The saturation field of a spin-½ Heisenberg strip with two sites, one hexagon and two heptagons per cell

Each cell n ∈ ℤ has spins aₙ and bₙ of length ½ (ħ = 1), and

H = H₀ − h Sᶻ_total, with H₀ = Σₙ [0.25 (aₙ·bₙ₊₁ + bₙ·aₙ₊₂) + aₙ·aₙ₊₂].

Bracket h_sat, the least h at which the polarized state is a ground state.

Upper bounds are rounded up.

The polarized state has ⟨H₀⟩ = 2 × 0.25 × 1/4 + 1/4 = 0.375 per cell. A magnon (one spin lowered by a step) of momentum k costs an eigenvalue of h + T, where the Hermitian matrix T has

T_aa = −1.25 + cos 2k, T_bb = −0.25, T_ab = 0.125 (e^(ik) + e^(−2ik)).

With u = cos k, det(h + T) = h² + 2u²h − 2.5h − 0.125u³ − 0.5u² + (3/32)u + 17/32. This is h(h − 0.5) at k = 0 and (h − 0.25)² at k = π. Over all k, the largest root in h occurs at k ≈ 0.504π. Below it a magnon lowers the energy, so h_sat ≥ h₁ ≈ 2.26577.

For each spin let ν = ½ − Sᶻ and β = S⁺. Then, summing the quadratic form over sites, H = const + β†(h + T)β + V, with

V = Σₙ [0.25 [ν(aₙ)ν(bₙ₊₁) + ν(bₙ)ν(aₙ₊₂)] + ν(aₙ)ν(aₙ₊₂)].

Every part is nonnegative at h₁, so h_sat = h₁ exactly.

For comparison, H is the sum of the translates of

K = (1/4) (a₁·b₂ + b₁·a₃) + a₁·a₃ − h[(1/3) (aᶻ₁ + aᶻ₂ + aᶻ₃) + (1/2) (bᶻ₁ + bᶻ₂)],

whose polarized state lies below all its states with 1, 2, 3 and 4 magnons beyond h ≈ 3.405, 1.706, 1.015 and 0.685 respectively (no larger number needs more than the highest of these), so h_sat ≤ 3.405. Adding to K the best terms that cancel between translates gives 2.26578.

With coupling g on aₙ·aₙ₊₂, the cluster a₁…a₄ confirms each h₁ as h_sat to 0.00001:

g | h₁ | reached at
−1 | 0.5 | k = 0
0.25 | 0.8178 | k ≈ 0.548π
0.5 | 1.2823 | k ≈ 0.514π
1.5 | 3.2605 | k ≈ 0.502π
2 | 4.2578 | k ≈ 0.501π
3 | 6.2552 | k ≈ 0.500π